A separable force with a repulsive part

(a) An s wave u(r), with u(0) = 0, has the energy ∫u′² − g(∫Au)² + h(∫Bu)², where A = e^(−r), B = e^(−3r), g = 8 and h = 12. Enclose its lowest energy E₀.
(b) As in (a), with h = 48.
(c) As in (a), with h = 200.

Bounds are rounded outwards (lower ones down, upper ones up), and the test's values are rounded towards 1. Gaps and percentages come from the rounded numbers as printed.

(a) Dropping both positive terms, E₀ ≥ −g∫A² = −8(1/2) = −4. To keep the kinetic energy, let [·, ·] be the form of the inverse of κ² − d²/dr², so that [e^(−ar), e^(−br)] = 1/((a + b)(a + κ)(b + κ)). By Cauchy–Schwarz, E₀ ≥ −κ² exactly when g([A, A] − [A, B]²/(1/h + [B, B])) ≤ 1.

Without the repulsion, κ = 9/8 passes, as g[A, A] = 8(32/289) = 256/289 ≤ 1. So E₀ ≥ −81/64.

At κ = 11/12, [A, A] = 72/529, [A, B] = 36/1081 and [B, B] = 24/2209. The test gives 8(72/529 − (36/1081)²/(2497/26508)) ≤ 0.9947, so E₀ ≥ −121/144.

At κ = 7/8, [A, A] = 32/225, [A, B] = 16/465 and [B, B] = 32/2883. The test gives 8(32/225 − (16/465)²/(363/3844)) ≥ 1.037, so E₀ < −49/64.

So −0.841 ≤ E₀ ≤ −0.765, a gap of 9.2% of the binding energy. Numerically (uncertified) E₀ ≈ −0.8305. On the same scale the lower bounds −4.000, −1.266 and −0.841 miss it by 382%, 52% and 1.3%, and the upper by 7.9%.

(b) Dropping both positive terms, E₀ ≥ −g∫A² = −8(1/2) = −4.

Without the repulsion, κ = 9/8 passes, as g[A, A] = 8(32/289) = 256/289 ≤ 1. So E₀ ≥ −81/64.

At κ = 3/4, [A, A] = 8/49, [A, B] = 4/105 and [B, B] = 8/675. The test gives 8(8/49 − (4/105)²/(353/10800)) ≤ 0.951, so E₀ ≥ −9/16.

At κ = 2/3, [A, A] = 9/50, [A, B] = 9/220 and [B, B] = 3/242. The test gives 8(9/50 − (9/220)²/(193/5808)) ≥ 1.037, so E₀ < −4/9.

So −0.563 ≤ E₀ ≤ −0.444, a gap of 24% of the binding energy. Numerically (uncertified) E₀ ≈ −0.4916. On the same scale the lower bounds −4.000, −1.266 and −0.563 miss it by 714%, 158% and 15%, and the upper by 9.7%.

(c) Dropping both positive terms, E₀ ≥ −g∫A² = −8(1/2) = −4.

Without the repulsion, κ = 9/8 passes, as g[A, A] = 8(32/289) = 256/289 ≤ 1. So E₀ ≥ −81/64.

At κ = 1/3, [A, A] = 9/32, [A, B] = 9/160 and [B, B] = 3/200. The test gives 8(9/32 − (9/160)²/(1/50)) ≤ 0.985, so E₀ ≥ −1/9.

At κ = 3/10, [A, A] = 50/169, [A, B] = 25/429 and [B, B] = 50/3267. The test gives 8(50/169 − (25/429)²/(13267/653400)) ≥ 1.028, so E₀ < −9/100.

So −0.1112 ≤ E₀ ≤ −0.0900, a gap of 21% of the binding energy. Numerically (uncertified) E₀ ≈ −0.10326. On the same scale the lower bounds −4.0000, −1.2657 and −0.1112 miss it by 3774%, 1126% and 7.7%, and the upper by 13%.